The Neumann gap of a polyomino of 21 squares

· · A · · · ·
· · B · · · ·
· C D E F · ·
G H I J K L ·
M N O P Q R S
· T U · · · ·

With ∂ψ/∂n = 0 on the boundary of these 21 unit squares, the continuum −∇² has λ₁ = 0. Bound λ₂. How good are the upper bounds from its area and moments?

Bounds are rounded outwards (lower ones down, upper ones up). Widths and ratios come from the printed bounds.

Let m be the mean of ψ on a square. Over adjacent pairs, Σ(m − m′)² ≤ ∫|∇ψ|², and the variance within the squares is at most ∫|∇ψ|²/π². Adding the variances between and within them gives 1/λ₂ ≤ 1/a + 1/π², where a is the gap of the squares' graph Laplacian.

Dropping CH, EJ, FK, MN, NO, OP, PQ, QR and TU leaves a tree. Join every pair of squares by its path. By Cauchy–Schwarz, 21/a is at most the largest total length of the paths through one link.

link | smaller side | sizes | each side's summed distances to it | total length
IJ | JKLPQRS | 7, 14 | 13, 27 | 7×14 + 14×13 + 7×27 = 469
JK | KLQRS | 5, 16 | 7, 42 | 5×16 + 16×7 + 5×42 = 402
DI | ABCDEF | 6, 15 | 7, 34 | 6×15 + 15×7 + 6×34 = 399
HI | GHMNT | 5, 16 | 6, 36 | 5×16 + 16×6 + 5×36 = 356
KL | LRS | 3, 18 | 3, 59 | 3×18 + 18×3 + 3×59 = 285
LR | RS | 2, 19 | 1, 77 | 2×19 + 19×1 + 2×77 = 211
GH | GM | 2, 19 | 1, 55 | 2×19 + 19×1 + 2×55 = 167
HN | NT | 2, 19 | 1, 55 | 2×19 + 19×1 + 2×55 = 167
BD | AB | 2, 19 | 1, 53 | 2×19 + 19×1 + 2×53 = 163
DE | EF | 2, 19 | 1, 53 | 2×19 + 19×1 + 2×53 = 163
IO | OU | 2, 19 | 1, 44 | 2×19 + 19×1 + 2×44 = 145
RS | S | 1, 20 | 0, 96 | 20 + 96 = 116
GM | M | 1, 20 | 0, 74 | 20 + 74 = 94
NT | T | 1, 20 | 0, 74 | 20 + 74 = 94
AB | A | 1, 20 | 0, 72 | 20 + 72 = 92
EF | F | 1, 20 | 0, 72 | 20 + 72 = 92
KQ | Q | 1, 20 | 0, 64 | 20 + 64 = 84
OU | U | 1, 20 | 0, 63 | 20 + 63 = 83
CD | C | 1, 20 | 0, 55 | 20 + 55 = 75
JP | P | 1, 20 | 0, 53 | 20 + 53 = 73

So a ≥ 3/67 and λ₂ ≥ 0.0445. The full Laplacian has the diagonal (1, 2, 2, 4, 3, 2, 2, 4, 4, 4, 4, 2, 2, 4, 4, 3, 3, 3, 1, 2, 2). With 0.223 taken off it, the pivots are 0.777, 0.490, 1.78, 1.17, 1.92, 1.26, 1.78, 2.21, 0.960, −0.807, 10.2, 1.68, 1.30, 3.49, 4.33, 2.69, 2.13, 1.44, 0.085, 0.994, 0.034. Only J's is negative, so a > 0.223 and λ₂ ≥ 0.218. From above, try a bilinear ψ with these corner values:

  ·   · −10 −10   ·   ·   ·   ·
  ·   ·  −9  −9   ·   ·   ·   ·
  ·  −8  −7  −4   5   8   ·   ·
−12 −10  −7  −1   6  12  17   ·
−12 −11  −7  −1   7  15  20  24
−12 −10  −8  −3   8  16  22  24
  ·  −9  −8  −7   ·   ·   ·   ·

Summed from A to U, ∫|∇ψ|² = (6 + 96 + 34 + 144 + 412 + 168 + 16 + 76 + 216 + 340 + 322 + 204 + 16 + 58 + 196 + 552 + 390 + 196 + 64 + 16 + 94)/6 = 1808/3, ∫ψ² = (3252 + 1938 + 2320 + 882 + 286 + 2244 + 4564 + 2794 + 684 + 442 + 3760 + 9318 + 4564 + 2944 + 910 + 546 + 4956 + 12088 + 18256 + 2764 + 1564)/36 = 20269/9 and ∫ψ = −3/4. Without its mean, ψ gives λ₂ ≤ 0.268. On triangles of diameter h, Crouzeix–Raviart elements with Liu's correction, and conforming linear ones, give these lower and upper bounds:

h | edges | lower | upper | width/upper | time
1 | 139 | 0.234 | 0.267 | 12% | 10 ms
1/2 | 530 | 0.243 | 0.256 | 5.1% | 20 ms
1/4 | 2068 | 0.2468 | 0.2515 | 1.9% | 60 ms
1/8 | 8168 | 0.2481 | 0.2500 | 0.76% | 0.4 s (also bounding λ₃ to λ₆)

From the picture's lower left corner, the centroid is (127/42, 101/42), the variances of x and y are 4787/1764 and 2819/1764, and their covariance is −41/441. So x, less its mean, gives λ₂ ≤ 0.369, which is 1.5 times the table's 0.2500. The disc of equal area (Szegő–Weinberger) gives 1.8412²π/21 ≤ 0.508, or 2.0 times.